Pairing of 34 active protons in the orbits above ²⁰⁸Pb: quasi-spin bounds

Above a frozen core, the model keeps six levels (h9/2, f7/2, i13/2, f5/2, p3/2, p1/2) at ε = 0, 0.9, 1.6, 2.8, 3.1, 3.6 MeV, with room for 5, 4, 7, 3, 2, 1 time-reversed pairs. Of the 34 protons, one in f5/2 and one in p3/2 stay unpaired (seniority 2), and their fixed energy 5.9 is left out. With p_j pairs in level j, and S₊ = Σ S_j₊ creating a pair in any state,
H = 1.8 p₂ + 3.2 p₃ + 5.6 p₄ + 6.2 p₅ + 7.2 p₆ − G S₊S₋, G = 0.1 MeV.
Bound the lowest energy E in this sector.

Bounds are rounded outwards (lower ones down, upper ones up), and the terms that go into them to the safe side. Gaps come from the printed numbers, unless stated otherwise.

Blocking leaves Ω = 5, 4, 7, 2, 1, 1 places for 16 pairs. The levels are quasi-spins 5/2, 2, 7/2, 1, 1/2, 1/2, with S_j₊S_j₋ = p_j(Ω_j − p_j + 1). The Fermi sea p = (5, 4, 7, 0, 0, 0) gives E ≤ 29.6 − 0.1·(5·1 + 4·1 + 7·1) = 28. The total quasi-spin is ≤ 10, so its Casimir gives S₊S₋ ≤ 16·5 = 80 and E ≥ 29.6 − 0.1·80 = 21.6. The state φ that attains 80 fills each level to 4/5, and has energy (4/5)·54.2 − 8 ≤ 35.360.

Schur complement. The state φ draws 16 of 20 places without replacement, so its energy variance is (16·4/19)·[237.64/20 − (54.2/20)²] ≤ 15.2856. Orthogonal to φ the quasi-spin is ≤ 9, so S₊S₋ ≤ 15·4 and H ≥ 29.6 − 0.1·60 = 23.6. The lower root of (35.36 − E)(23.6 − E) = 15.2856 gives E ≥ 22.418.

Cauchy–Schwarz. Here the hole ordering S₊S₋ = S₋S₊ + 12 does better. With weights w = 0.09, 0.11, 0.29, 0.21, 0.15, 0.15 of sum 1, S₋S₊ ≤ Σ S_j₋S_j₊/w_j, so H ≥ Σ f_j(p_j) − 1.2 with convex f_j:
f₁ = −(0.1/0.09)(p + 1)(5 − p), increments −3.333, −1.111, 1.111, 3.333, 5.556
f₂ = 1.8 p − (0.1/0.11)(p + 1)(4 − p), increments −0.018, 1.800, 3.618, 5.436
f₃ = 3.2 p − (0.1/0.29)(p + 1)(7 − p), increments 1.476, 2.166, 2.855, 3.545, 4.234, 4.924, 5.614
f₄ = 5.6 p − (0.1/0.21)(p + 1)(2 − p), increments 5.600, 6.552
f₅ = 6.2 p − (0.1/0.15)(p + 1)(1 − p), increments 6.867
f₆ = 7.2 p − (0.1/0.15)(p + 1)(1 − p), increments 7.867
The 16 smallest increments end at 5.600 (next: 5.614) and give p = (5, 4, 6, 1, 0, 0), so E ≥ 0 + 7.2 + 16.7862 + 4.6476 − 0.6667 − 0.6667 − 1.2 ≥ 26.100.

Barta. No off-diagonal element of H is positive, so E is at least the least local energy Hψ/ψ of any ψ > 0. With the amplitude Π x_j^p_j on each placement of the 16 pairs, Hψ/ψ = Σ 2ε_j p_j − G[16 + (Σ p_j/x_j)(Σ (Ω_j − p_j) x_j)]. For x = 1, 0.734, 0.527, 0.0911, 0.0911, 0.0911, the five lowest of the 79 fillings p and the highest are
(5, 4, 7, 0, 0, 0): 29.6 − 0.1·(16 + 23.7324·0.3644) ≥ 27.135
(5, 0, 7, 2, 1, 1): 47 − 0.1·(16 + 62.1906·2.936) ≥ 27.140
(5, 4, 3, 2, 1, 1): 41.4 − 0.1·(16 + 60.05·2.108) ≥ 27.141
(1, 4, 7, 2, 1, 1): 54.2 − 0.1·(16 + 63.6402·4) ≥ 27.143
(4, 1, 7, 2, 1, 1): 48.8 − 0.1·(16 + 62.553·3.202) ≥ 27.170
(3, 4, 7, 0, 1, 1): 43 − 0.1·(16 + 43.6863·2.1822) ≥ 31.866
So E ≥ 27.135.

Pair vibrations (RPA). Close the lowest three levels, with 16 pairs and energy 29.6. Let b = S_j₋/√Ω_j above and S_j₊/√Ω_j below. Then b†b is at most the number of excitations and [b, b†] ≤ 1, so Bogoliubov's sum of squares for true bosons, if stable, still bounds H from below. Give the bosons the coupling 0.095, and bound the other 0.005 of G by the Casimir. The modes solve
5/z + 4/(z − 1.8) + 7/(z − 3.2) + 2/(5.6 − z) + 1/(6.2 − z) + 1/(7.2 − z) = 1/0.095.
At z = 4.5994 the left side is at most 1.08710 + 1.42888 + 5.00215 + 1.99881 + 0.62477 + 0.38453 < 1/0.095, so this chemical potential is stable, and the roots below that are ≤ 0.3334, 2.0969 and 4.5994. Their shifts from the closed levels give the zero-point energy, so E ≥ 29.6 − (0.3334 − 0) − (2.0969 − 1.8) − (4.5994 − 3.2) − 0.005·80 ≥ 27.170.

The projected BCS state (S₁₊ + 0.69 S₂₊ + 0.44 S₃₊ + 0.041 S₄₊ + 0.031 S₅₊ + 0.022 S₆₊)¹⁶|blocked⟩/16! has a squared norm of about 6.53×10⁻⁷, the t¹⁶ coefficient of (1 + t)⁵ (1 + 0.4761 t)⁴ (1 + 0.1936 t)⁷ (1 + 0.001681 t)² (1 + 0.000961 t) (1 + 0.000484 t). It has ⟨p⟩ ≈ 4.98, 3.96, 6.85, 0.143, 0.0416, 0.0211 and, from unrounded values, Σ 2ε_j⟨p_j⟩ ≤ 30.26866 and ⟨S₊S₋⟩ ≥ 26.02784, so E ≤ 30.26866 − 0.1·26.02784 ≤ 27.6659. Barta's least and greatest local energies Hψ/ψ for a converged ψ > 0 (79 components, 20 ms) give 27.6527 ≤ E ≤ 27.6528, with ⟨p⟩ ≈ 4.98, 3.96, 6.84, 0.150, 0.0441, 0.0224. That upper bound is a gain of 0.3472 MeV on the sea, of which this projected state misses 3.8%.

The column G = 0.1 gives the gap from each lower bound above to 27.6528, as a share of that gain. The other two use their own gains, and retuned, unrounded bounds.
method | G = 0.025 | G = 0.1 | G = 0.4 | time
Casimir | 13118% | 1743% | 85% | <1 ms
Schur | 17802% | 1508% | 41% | <1 ms
Cauchy–Schwarz | 1815% | 447% | 38% | 80 ms
Barta | 265% | 149% | 3.0% | 60 ms
bosons | 2.1% | 139% | 39% | 0.2 s